Sums of squares for the gap of a 5-state chain with a matrix-product ground state

On an infinite chain with the states |0⟩, |1⟩, |2⟩, |3⟩, |4⟩, Ω has amplitudes ⋯A(s₁)A(s₂)⋯, where
A(0) = [[0,1,0], [0,−1,0], [0,0,−1]]
A(1) = [[0,0,1], [0,0,1], [0,−1,0]]
A(2) = [[0,0,0], [0,0,0], [0,1,0]]
A(3) = [[0,1,0], [0,1,0], [0,0,0]]
A(4) = [[0,0,0], [2,0,0], [0,0,−1]]
In H = Σhᵢ, each h projects 2 adjacent sites on the kernel of their density matrix in Ω. Bound the bulk gap Δ.

All bounds are rounded outwards (lower ones down, upper ones up). The percentage width comes from the printed bounds.

The entries of A(s₁)A(s₂) give the 2-site states that occur in Ω:
(1,1): 2|04⟩ + 2|34⟩
(1,2): −|00⟩ + |03⟩ − |11⟩ + |12⟩ − |30⟩ + |33⟩
(1,3): |01⟩ − |10⟩ − |14⟩ + |31⟩
(2,1): −2|04⟩ + 2|34⟩
(2,2): |00⟩ − |03⟩ − |11⟩ + |12⟩ − |30⟩ + |33⟩ + 2|40⟩ + 2|43⟩
(2,3): −|01⟩ − |10⟩ − |14⟩ + |31⟩ + 2|41⟩
(3,1): −2|14⟩ + 2|24⟩
(3,2): |01⟩ − |02⟩ + |10⟩ − |13⟩ − |20⟩ + |23⟩ + |41⟩ − |42⟩
(3,3): |00⟩ + |04⟩ − |11⟩ + |21⟩ + |40⟩ + |44⟩
They span 9 of 25 dimensions. Products of length 2 span all 3×3 matrices and 3 sites have exactly 9 zero-energy states. So on any longer stretch those differ only by their end indices, and Ω is the infinite chain's only one. The range of h, split into the parts P that it does not mix, is the orthogonal complement, spanned by these orthogonal vectors (squared norms in brackets):
P₁: φ₁ = |22⟩ (1)
P₂: φ₂ = |32⟩ (1)
P₃: φ₃ = |12⟩ + |30⟩ (2); φ₄ = |21⟩ − |44⟩ (2); φ₅ = |00⟩ + |33⟩ − |40⟩ (3); φ₆ = |11⟩ + |33⟩ + |40⟩ − |43⟩ (4); φ₇ = |00⟩ + |03⟩ + |11⟩ + |12⟩ − |30⟩ − |33⟩ (6); φ₈ = 4|03⟩ + |11⟩ − 2|12⟩ + 2|30⟩ + |33⟩ + |40⟩ + 3|43⟩ (36); φ₉ = 6|00⟩ + 4|03⟩ − 8|11⟩ − 2|12⟩ − 9|21⟩ + 2|30⟩ − 2|33⟩ + 4|40⟩ − 6|43⟩ − 9|44⟩ (342)
P₄: φ₁₀ = |02⟩ − |13⟩ (2); φ₁₁ = |20⟩ + |23⟩ (2); φ₁₂ = |10⟩ + |31⟩ + |42⟩ (3); φ₁₃ = |02⟩ + |13⟩ − |20⟩ + |23⟩ (4); φ₁₄ = |01⟩ + |02⟩ + |10⟩ + |13⟩ + |20⟩ − |23⟩ + |41⟩ − |42⟩ (8); φ₁₅ = |01⟩ − |10⟩ + 2|14⟩ + 2|24⟩ + |41⟩ + |42⟩ (12); φ₁₆ = |01⟩ − |14⟩ − |24⟩ − 2|31⟩ + |41⟩ + 2|42⟩ (12)

The transfer map E(X) = ΣA(s)XA(s)ᵀ is [[0,0,0,2,1], [0,0,0,0,1], [0,0,0,0,1], [4,0,0,2,1], [0,0,0,2,2]] on X₁₁,X₁₂,X₂₁,X₂₂,X₃₃ and [[0,−1,0,−1], [−2,1,0,−1], [0,−1,0,−1], [0,−1,−2,1]] on X₁₃,X₂₃,X₃₁,X₃₂. From (x + 2)x³(x − 2)²(x³ − 4x² − 6x + 8) = 0 its top eigenvalue is λ = 4.892, with left eigenvector L = diag(1, 1.223, 0.7686) and right R = [[1,0.2569,0], [0.2569,1.818,0], [0,0,1.257]]. The next in modulus is 2, so the correlation length is 1.12.

Upper bound. Superpose, with phases zˣ = e^(ikx), the states in which site x has B in place of A, where B(0) = e₂₃ − 4e₃₂, B(1) = 2e₂₂, B(2) = −2e₂₂, B(3) = 0, B(4) = 2e₂₃ + 4e₃₁ in matrix units eᵢⱼ. A term of H feels only the copies with B under it, and each φ contributes (from unrounded λ, L and R, here and below):
φ | N = ⟨φ|BA + zAB⟩ | tr(N†LNR)/‖φ‖²
φ₁ | −2ze₃₂ | 5.58841
φ₂ | −2ze₁₂ − 2ze₂₂ | 16.1627
φ₃ | ze₁₃ + ze₂₃ + 2ze₃₂ | 4.19130
φ₄ | 4ze₃₁ + 2ze₃₂ | 10.5232
φ₅ | ze₁₃ + (1−z)e₂₃ | 1.44383 − 1.02485 cos k
φ₆ | 2ze₃₂ | 1.39710
φ₇ | (1−2z)e₂₃ + 4ze₃₂ | 5.00667 − 1.02485 cos k
φ₈ | 2ze₁₃ + 2ze₂₃ − 2ze₃₂ | 0.465700
φ₉ | 8ze₁₃ + (6−4z)e₂₃ + 36ze₃₁ + 34ze₃₂ | 9.51761 − 0.215758 cos k
φ₁₀ | −2ze₁₂ + (−1+2z)e₂₂ | 9.19288 − 4.44609 cos k
φ₁₁ | ze₃₃ | 0.483061
φ₁₂ | −2ze₁₂ − 2ze₂₂ − ze₃₃ | 5.70961
φ₁₃ | −2ze₁₂ + (−1+2z)e₂₂ − ze₃₃ | 4.83797 − 2.22305 cos k
φ₁₄ | −4ze₁₂ − 4ze₂₂ | 8.08135
φ₁₅ | 8ze₁₁ + 6ze₁₂ + 8ze₂₁ + (1+2z)e₂₂ + ze₃₃ | 21.2093 + 1.15999 cos k
φ₁₆ | −4ze₁₁ − 2ze₁₂ − 4ze₂₁ + (1−6z)e₂₂ | 12.0238 − 2.43253 cos k
The sum 115.834 − 10.2071 cos k, over λ²tr(LR) = 100.261, is the energy per site: 1.054 at k = 0. Copies 0,1,2,3 sites apart overlap by 2.93, 1.20, 0.510, 0.193, and the Fourier sum of all overlaps is the squared norm per site, 7.018. So Δ ≤ 0.151. The single mode Σₓe^(ikx)(Oₓ − ⟨O⟩)Ω with O = |4⟩⟨4| and k = π gives 0.286. Optimizing B on 1, 2, 3 sites (36, 180, 900 parameters, 8 s) gives Δ ≤ 0.140, 0.122, 0.121 at k = 0.

Lower bounds. Let εₘ be the least nonzero level of m consecutive terms with open ends. Terms more than 1 apart commute, so their products are ≥ 0, and ‖h‖ ≤ 1. Squaring the block and adding its translates, as Knabe did, then gives Δ ≥ (mεₘ − 1)/(m − 1), which no length below makes positive. More flexibly, a semidefinite program makes Σᵢⱼhᵢhⱼ/(m − |i − j|) − γΣhᵢ/m + Y⊗1 − 1⊗Y ≥ 0 on the block, where Y acts on the excited states of m − 1 terms, within each class of strings that they connect. Over all translates Y cancels and only distant products are missing, so H² ≥ γH and Δ ≥ γ.
m | largest matrix | εₘ ≥ | unknowns in Y | γ | seconds
2 | 62 | 0.1163 | 58 | fails (≈ −0.31) | 0.1
3 | 312 | 0.1212 | 3308 | 0.0929 | 15

What mattered at m = 3. Each version of that inequality is limited by a worst block state (uncertified), whose products at distance 0, 1, … add up to about the best γ, in units of its energy. With Y = 0 it has 11, 52, 37% of its energy on successive terms, whereas Y forces equal shares.
version | % of its energy in the leading parts of h | products by distance | γ
Y = 0 | P₄: 56, P₃: 30, P₂: 9, P₁: 5 | 1.000, −1.326, 0.040 | none
no products beyond distance 1 | P₃: 63, P₄: 33, P₁: 2, P₂: 2 | 1.000, −1.174 | none
full | P₄: 45, P₃: 40, P₂: 10, P₁: 5 | 1.0000, −0.9864, 0.0794 | 0.0929
The best trial state puts 6, 13, 36, 45% of its energy in P₁, P₂, P₃, P₄.

So 0.0929 ≤ Δ ≤ 0.121, a width of 23% of the upper bound. A ring of 6 sites has gap 0.123 (uncertified), but these bounds are for the infinite chain.